Two strictly correlated electrons in a dome-shaped dot with a power-law core

In the continuous plane, two electrons have a density ρ that is the sum of a part ∝ (1 + r²/4)⁻⁵, holding 0.25, and a part ∝ (1 − r²/100) for r < 10, holding 1.75. Pairs at distance d repel with w = 1/d. V is the least mean repulsion of any plan, a joint distribution of the two positions with density ρ.

Bounds on the repulsion are rounded outwards (lower ones down, upper ones up). Gaps come from the printed numbers.

The distance is at most r₁ + r₂, with equality on opposite sides of the centre. Its mean is therefore at most ∫rρ ≈ 0.25·0.9817 + 1.75·(16/3) ≈ 9.579, and as w is falling and convex, V ≥ w(∫rρ) ≥ 0.104. Placing the second electron at −r₁ gives V ≤ ∫ρ/(4r) ≤ 0.225. Convexity also makes it best to match small radii with large ones, since swapping partners brings two distances closer together whenever one pair has both larger radii. With N(r) the mean number within r, the optimal plan has N(r₁) = t and N(r₂) = 2 − t, for t uniform in (0, 1). The two radii meet at r = 4.94.

To bound its energy, cut t into K equal slices. Since w is convex, a pair's mean repulsion in a slice is at least w at its mean distance (Jensen), and at most the chord of w there, drawn across all distances that the positions' ranges allow (w at the least, if they are unbounded). For K = 5, with the chords from unrounded radii:
t | inner radius | outer radius | mean distance | repulsion ≥ | ≤
0 to 0.2 | 0 to 1.08 | 8.14 to ∞ | 0.643 + 8.79 | 0.1060 | 0.1230
0.2 to 0.4 | 1.08 to 2.17 | 7.22 to 8.14 | 1.594 + 7.663 | 0.1080 | 0.1093
0.4 to 0.6 | 2.17 to 3.26 | 6.44 to 7.22 | 2.73 + 6.83 | 0.1046 | 0.1057
0.6 to 0.8 | 3.26 to 4.15 | 5.69 to 6.44 | 3.713 + 6.063 | 0.1022 | 0.1031
0.8 to 1 | 4.15 to 4.94 | 4.94 to 5.69 | 4.55 + 5.32 | 0.1013 | 0.1020

Averaging over the slices, with the last upper bound standing for V in gap/V:
K | V ≥ | V ≤ | gap/V | time
1 | 0.104 | 0.203 | 95% | <0.01 s
2 | 0.1044 | 0.1268 | 21% | <0.01 s
5 | 0.10442 | 0.10862 | 4.0% | 0.01 s
20 | 0.10446 | 0.10486 | 0.38% | 0.03 s
100 | 0.1044651 | 0.1044949 | 0.029% | 0.1 s
500 | 0.10446518 | 0.10446766 | 0.0024% | 0.8 s

The dual certificate is the Kantorovich potential u, with u′(r) = w′(r + f), where f is the partner's radius, and u(∞) = 0. Then u(r₁) + u(r₂) − w(d) is greatest on the plan, where it equals 0.209, so V = ∫ρu − 0.209. Uncertified values:
r | N(r) | f | w(r + f) | u(r) | u(f)
0.19 | 0.010 | 9.61 | 0.102 | 0.207 | 0.104
0.44 | 0.050 | 9.12 | 0.105 | 0.205 | 0.109
0.86 | 0.149 | 8.42 | 0.108 | 0.200 | 0.117
1.6 | 0.304 | 7.64 | 0.108 | 0.191 | 0.126
2.5 | 0.456 | 7.00 | 0.105 | 0.181 | 0.134
3.3 | 0.609 | 6.40 | 0.103 | 0.172 | 0.140
3.9 | 0.741 | 5.91 | 0.102 | 0.166 | 0.145
4.6 | 0.912 | 5.27 | 0.101 | 0.159 | 0.152
5.1 | 1.042 | 4.78 | 0.101 | 0.154 | 0.157
6.1 | 1.310 | 3.67 | 0.102 | 0.143 | 0.168
7.2 | 1.594 | 2.21 | 0.106 | 0.131 | 0.184
8.4 | 1.848 | 0.871 | 0.108 | 0.117 | 0.200